Relaxation rate of a birth–death process with saturating self-activation

A count n = 0, 1, 2, … rises by one at rate b(n) = 4 + 16n/(n + 4) (inflow + saturating self-activation) and falls by one at rate d(n) = 4n/(n + 1) + 0.5n(n + 1) (Michaelis–Menten removal + recombination with an excess partner). Bound the generator's gap Δ, with no cut-off on n.

Bounds are rounded outwards (lower ones down, upper ones up), and the constant B in Hardy's inequality is rounded up. Percentages come from the printed bounds.

For any observable f, the differences f(n+1) − f(n) decay under a tridiagonal matrix whose row n is −d(n), a(n) = b(n) + d(n+1), −b(n+1). Constants drop out, so its lowest level is Δ. A positive trial vector with successive ratios v(n) gives Chen's Barta-type bound Δ ≥ inf κ(n), κ = a(n) − d(n)/v(n−1) − b(n+1)v(n).
With v = 1, κ = (n⁵ + 13n⁴ + 61n³ + 67n² − 38n − 8)/[(n + 5)(n + 1)(n + 4)(n + 2)], and runs −0.2, 8/15, 38/21, 107/35, 191/45, 5.38, …. Its least value is at n = 0, and gives no bound.

From π(n+1)/π(n) = b(n)/d(n+1), the equilibrium π runs 0.111, 0.148, 0.188, 0.195, 0.161, 0.105, 0.055, 0.024, 0.0086, 0.0026, …, with median 3. Hardy's inequality gives Δ ≥ 1/(4B), where B is the largest product of a tail's probability and the resistance Σ1/(πb) between it and the median. From the unrounded π, the largest on each side are 0.111 × 3.76 for n ≤ 0 and 0.197 × 0.991 for n ≥ 5. So Δ ≥ 1/(4 × 0.418) ≥ 0.598.

To force κ ≥ x, take p(n) = b(n+1)v(n) from the pivots p(n) = a(n) − x − b(n)d(n)/p(n−1). Long values of b, d and a are shown to five digits, but used unrounded:
n | b | d | a | p at x = 2.24, rounded down | at 2.25, up
0 | 4 | 0 | 7 | 4.76 | 4.75
1 | 7.2 | 3 | 193/15 | 6.088 | 6.07
2 | 28/3 | 17/3 | 55/3 | 7.405 | 7.371
3 | 76/7 | 9 | 842/35 | 8.621 | 8.551
4 | 12 | 13.2 | 91/3 | 9.719 | 9.56
5 | 116/9 | 55/3 | 2351/63 | 10.76 | 10.36
6 | 13.6 | 171/7 | 45.1 | 11.98 | 10.79
7 | 156/11 | 31.5 | 5320/99 | 14.2 | 10.09
8 | 44/3 | 356/9 | 949/15 | 20.17 | 3.52
9 | 196/13 | 48.6 | 73.713 | – | −136.7
As p(8) ≥ b(9), continue with v = 1. Then κ(9 + j) − 2.24 ≥ (25j⁵ + 1394j⁴ + 30787j³ + 334946j² + 1787248j + 3726080)/[25(j + 10)(j + 11)(j + 13)(j + 14)] ≥ 0, so Δ ≥ 2.24. The pivot −136.7 shows that a finite block has a level at or below 2.25, so Δ ≤ 2.25.

The same two tests, with x optimized:
pivots kept | tail v | Δ ≥ | Δ ≤ | width over the best upper bound | seconds
2 | 1 | 0.306 | 4.44 | 184% | 0.2
4 | 1 | 1.63 | 2.84 | 54% | 0.2
6 | 1 | 2.161 | 2.38 | 9.8% | 0.3
7 | 1 | 2.221 | 2.296 | 3.3% | 0.3
9 | 1 | 2.2443 | 2.2503 | 0.27% | 0.2
11 | 1 | 2.24564 | 2.24592 | 0.012% | 0.3
13 | 1 | 2.24569 | 2.24571 | <0.001% | 0.2

So 2.24569 ≤ Δ ≤ 2.24571, a width of under 0.001% of the upper bound. Hardy reaches 27% of that bound. The test function n has ⟨b⟩/Var n ≈ 9.94/3.58, about 1.24 times that bound (uncertified).